The equation of state of the Hubbard model on the Bernal bilayer of honeycomb lattices

Spin-½ electrons move on an infinite two-dimensional lattice with sites A, B, C and D in each cell. Each cell's bonds, with the far end's cell offset in brackets, are of two types:
  α (in the layers): A–B, C–D, B–A(1,0), D–C(1,0), B–A(0,1), D–C(0,1), with t = 1
  β (between the layers): B–C, with t = 0.25
Coordination numbers are 3 for A and D, and 4 for B and C.

  H = −Σ_bonds t T_ij + Σ_sites U d_i,

with T_ij = Σ_σ (c†_iσ c_jσ + h.c.), n_i = n_i↑ + n_i↓ and d_i = n_i↑ n_i↓. Here U = 8. Let e(n) be the ground-state energy per site at n electrons per site. What do bounds on it prove about the chemical potential, the charge gap at n = 1 and phase separation?

Bounds are rounded outwards (lower ones down, upper ones up), and the lines' intercepts down. Percentages come from the printed numbers.

Lower bounds come from Anderson's argument. In a symmetry-averaged state equivalent terms have equal means, so one cell of H − μ Σ n_i has the same mean as any cluster operator h with the same total coefficient for each type of term. That mean is at least the lowest level of h over all particle numbers. The equivalent sites are A ~ D and B ~ C. The coefficients are optimized on the sites A00 B00 C00 A01, and then on D01 D10 A11 B11 C11 D11 A12 A21, in 2 s a point. Sites are named by position, so B10 is site B of cell (1,0). Upper bounds are from mean-field states or strips in matrix-product states of bond dimension up to 64. The gap between the two is given relative to the energy that the upper bound gains over uncorrelated sites, filled at random so as to minimize just the on-site terms.

At n = 1, with sites numbered from 1 as listed, the coefficients on four sites, at μ = 4, round to
  h = −6(T_12 + T_24)/2 − 0.25 T_23 + 16(d_1 + d_4)/2 + 16 d_2 − 8(n_1 + n_4)/2 − 8 n_2.
With 0, 1, 2, … electrons the lowest levels are about 0.00, −10.69, −17.13, −19.797, −19.799, −19.797, −17.13, −10.69, 0.00. The proved minimum gives e ≥ [−19.7990 + 4 × 4]/4 ≥ −0.950.

The table's other lower bounds, including all those on 8 sites, come from separate certificates that are not shown. Unless stated otherwise, what follows uses the better lower bound in each row. Each certificate holds at every density, as a line of slope μ below e(n).
n | lower bound, 4 sites | lower bound, 8 sites | upper bound | uncorrelated sites | gap | the better bound's line
1/4 | −0.782 | −0.757 | −0.549 | 0 | 38% | −0.027 − 2.921n
1/2 | −1.304 | −1.237 | −0.790 | 0 | 57% | −0.483 − 1.508n
3/4 | −1.383 | −1.118 | −0.696 | 0 | 61% | −2.016 + 1.197n
1 | −0.950 | −0.700 | −0.367 | 0 | 91% | −4.7 + 4n
5/4 | 0.617 | 0.882 | 1.304 | 2.000 | 61% | −7.622 + 6.803n
Exactly, e(0) = 0 and e(2) = 8.

Since e is convex, its slopes on either side of n lie between those of any chords to a lower and a higher density. The best chords give:
  n = 1/4: μ ≥ (−0.757 − 0)/0.25 ≥ −3.03 and μ ≤ (−0.790 + 0.757)/0.25 ≤ −0.13
  n = 1/2: μ ≥ (−1.237 − 0)/0.5 ≥ −2.48 and μ ≤ (−0.367 + 1.237)/0.5 ≤ 1.74
  n = 3/4: μ ≥ (−1.118 + 0.549)/0.5 ≥ −1.14 and μ ≤ (−0.367 + 1.118)/0.25 ≤ 3.01
  n = 1: μ ≥ (−0.700 + 0.790)/0.5 ≥ 0.18 and μ ≤ (1.304 + 0.700)/0.25 ≤ 8.02
  n = 5/4: μ ≥ (0.882 + 0.367)/0.25 ≥ 4.99 and μ ≤ (8 − 0.882)/0.75 ≤ 9.50
The charge gap at n = 1, the jump of the slope, is at most 8.02 − 0.18 = 7.84. Chords cannot show that it is positive.

If two densities coexist, e is linear between them. That rules out these pairs, and any that enclose them:
  0 and 3/4: mixed with weights 2/3 and 1/3, they have energy at least −0.373, but e(1/4) ≤ −0.549;
  1/4 and 1: mixed with weights 2/3 and 1/3, they have energy at least −0.738, but e(1/2) ≤ −0.790;
  3/4 and 5/4: mixed with weights 1/2 and 1/2, they have energy at least −0.118, but e(1) ≤ −0.367;
  1 and 2: mixed with weights 3/4 and 1/4, they have energy at least 1.475, but e(5/4) ≤ 1.304.

At a given μ the density minimizes e − μn. A line a + sn and a trial value Φ of e − μn then require a + (s − μ)n ≤ Φ.
  At μ = −1 the state with n = 1/4 reaches −0.299, so n ≥ (−0.299 + 0.027)/(−2.921 + 1) ≥ 0.14 and n ≤ (−0.299 + 2.016)/(1.197 + 1) ≤ 0.79.
  At μ = 1 the state with n = 3/4 reaches −1.446, so n ≥ (−1.446 + 0.483)/(−1.508 − 1) ≥ 0.38 and n ≤ (−1.446 + 7.622)/(6.803 − 1) ≤ 1.07.
  At μ = 3 the state with n = 1 reaches −3.367, so n ≥ (−3.367 + 2.016)/(1.197 − 3) ≥ 0.74 and n ≤ (−3.367 + 7.622)/(6.803 − 3) ≤ 1.12.
  At μ = 5 the state with n = 1 reaches −5.367, so n ≥ (−5.367 + 2.016)/(1.197 − 5) ≥ 0.88 and n ≤ (−5.367 + 7.622)/(6.803 − 5) ≤ 1.26.